Is there a gap in a qubit chain with the move 010 ↔ 100?

Each site of an infinite chain has the states |0⟩, |1⟩, and H = Σhᵢ, where hᵢ acts on 3 consecutive sites as 3P₁ + (1/2)P₂, with orthogonal projectors on
P₁: |010⟩ − 2|100⟩
P₂: the span of |001⟩, |101⟩, |111⟩
Bound Δ, the infimum of the positive spectrum over all finite defects and domain walls between zero-energy states.

All bounds are rounded outwards (lower ones down, upper ones up). The percentage width comes from the printed bounds, as does the percentage after “at least”, which is rounded down.

The moves conserve the count N(1). Up to period 3, the repeating pattern on which no term acts is 0.

Upper bounds. H maps a finite defect in such patterns only to other shapes and positions of it, and any positive level among these is at least Δ (z is the Bloch phase per step, tried at ±1). A search of hundreds of defects for low levels gave this example:
- …000 1 000… only hops, in steps of 1. On it 10H = 35 − 12z − 12z⁻¹. At z = 1 this is 11/10.

On 4 sites, h₁+h₂ splits the strings on which it acts into connected classes:
0001 (and 5 more with this spectrum): 1/2
0010 0100 1000: [[11,−12,0], [−12,30,−12], [0,−12,24]]/10, characteristic polynomial 50x³ − 325x² + 513x − 144, eigenvalues 0.357, 1.90, 4.24
0101 1001: [[11,−12], [−12,29]]/10, eigenvalues 1/2, 7/2
1010 1100: [[11,−12], [−12,24]]/10, characteristic polynomial 10x² − 35x + 12, eigenvalues (35 − √745)/20, (35 + √745)/20
1111: 1

On 5 sites, h₁+h₂+h₃ has these classes:
00001 (and 6 more with this spectrum): 1/2
00010 00100 01000 10000: [[11,−12,0,0], [−12,35,−12,0], [0,−12,30,−12], [0,0,−12,24]]/10, characteristic polynomial 100x⁴ − 1000x³ + 3157x² − 3447x + 1008, eigenvalues 0.458, 1.38, 3.23, 4.93
00101 01001 10001: [[16,−12,0], [−12,35,−12], [0,−12,29]]/10, characteristic polynomial 100x³ − 800x² + 1751x − 976, eigenvalues 0.857, 2.40, 4.74
00111 (and 4 more with this spectrum): 1
01010 01100 10010 10100 11000: [[17,−12,−12,0,0], [−12,24,0,0,0], [−12,0,35,−12,0], [0,0,−12,35,−12], [0,0,0,−12,24]]/10, eigenvalues 0.402, 1.48, 2.75, 3.68, …
01011 10011 (and 1 more with this spectrum): [[11,−12], [−12,29]]/10, eigenvalues 1/2, 7/2
10101 11001: [[16,−12], [−12,29]]/10, characteristic polynomial 10x² − 45x + 32, eigenvalues (45 − √745)/20, (45 + √745)/20
11111: 3/2

A short certificate, checked exactly, is M = 0.68{h₁,h₂} + 0.32{h₂,h₃} + {h₁,h₃} + ΣᵢΣ_P aᵢ(P) g(P) Pᵢ ≥ 0, where h = Σg(P) P:
projector | g | a₁, a₂, a₃ | g − Σa
P₁ | 3 | 1.05, 0.88, 0.77 | 0.3
P₂ | 1/2 | 0.01, 0.18, 0.01 | 0.3
The anticommutators have total weight 1 at each distance up to 2, as in H², and farther terms commute and have products ≥ 0. So the translates of M add up to at most H² − 0.3H, and Δ ≥ 0.3.

Lower bounds. Let εₘ be the least nonzero level of m consecutive terms with open ends. Terms more than 2 apart commute, so their products are ≥ 0, and ‖h‖ ≤ 3. Squaring the block and adding its translates, as Knabe did, then gives Δ ≥ (mεₘ − 2² × 3)/(m − 2), which no length below makes positive. More flexibly, a semidefinite program makes Σᵢⱼhᵢhⱼ/(m − |i − j|) − γΣhᵢ/m + Y⊗1 − 1⊗Y ≥ 0 on the block, where Y acts on the excited states of m − 1 terms, within each class of strings that they connect. Over all translates Y cancels and only distant products are missing, so H² ≥ γH and Δ ≥ γ.
m | largest matrix | εₘ ≥ | in the class of | unknowns in Y | γ | seconds
3 | 5 | 0.4016 | 01010 | 19 | 0.499 | 0.09
4 | 9 | 0.4884 | 000010 | 53 | 1.09999 | 0.2
5 | 14 | 0.4970 | 0000010 | – | not run | 0.04
6 | 28 | 0.4992 | 00000010 | – | not run | 0.06
7 | 48 | 0.4998 | 000000010 | – | not run | 0.2
8 | 90 | 0.4999 | 0000000010 | – | not run | 0.3
9 | 165 | 0.4999 | 00000000010 | – | not run | 0.5

What mattered at m = 4. Each version of that inequality is limited by a worst block state (uncertified), whose products at distance 0, 1, … add up to about the best γ, in units of its energy. With Y = 0 it has 3, 17, 79, 1% of its energy on successive terms, whereas Y forces equal shares.
version | % of its energy in the leading parts of h | products by distance | γ
Y = 0 | P₂: 99, P₁: 1 | 0.530, 0.125, −0.196, ≈0 | 0.458
no products beyond distance 2 | P₂: 100 | 0.500, ≈0, ≈0 | 0.499
full | P₁: 55, P₂: 45 | 1.864, −1.855, 1.091, ≈0 | 1.09999

So 1.09999 ≤ Δ ≤ 11/10, a width of under 0.001% of the upper bound. The level ε₉ ≤ 0.5000, with ≈0, ≈0, <1, <1, 1, 5, 19, 75, ≈0% of its energy on successive terms, lies at least 54% below Δ: the ends put it inside the bulk gap.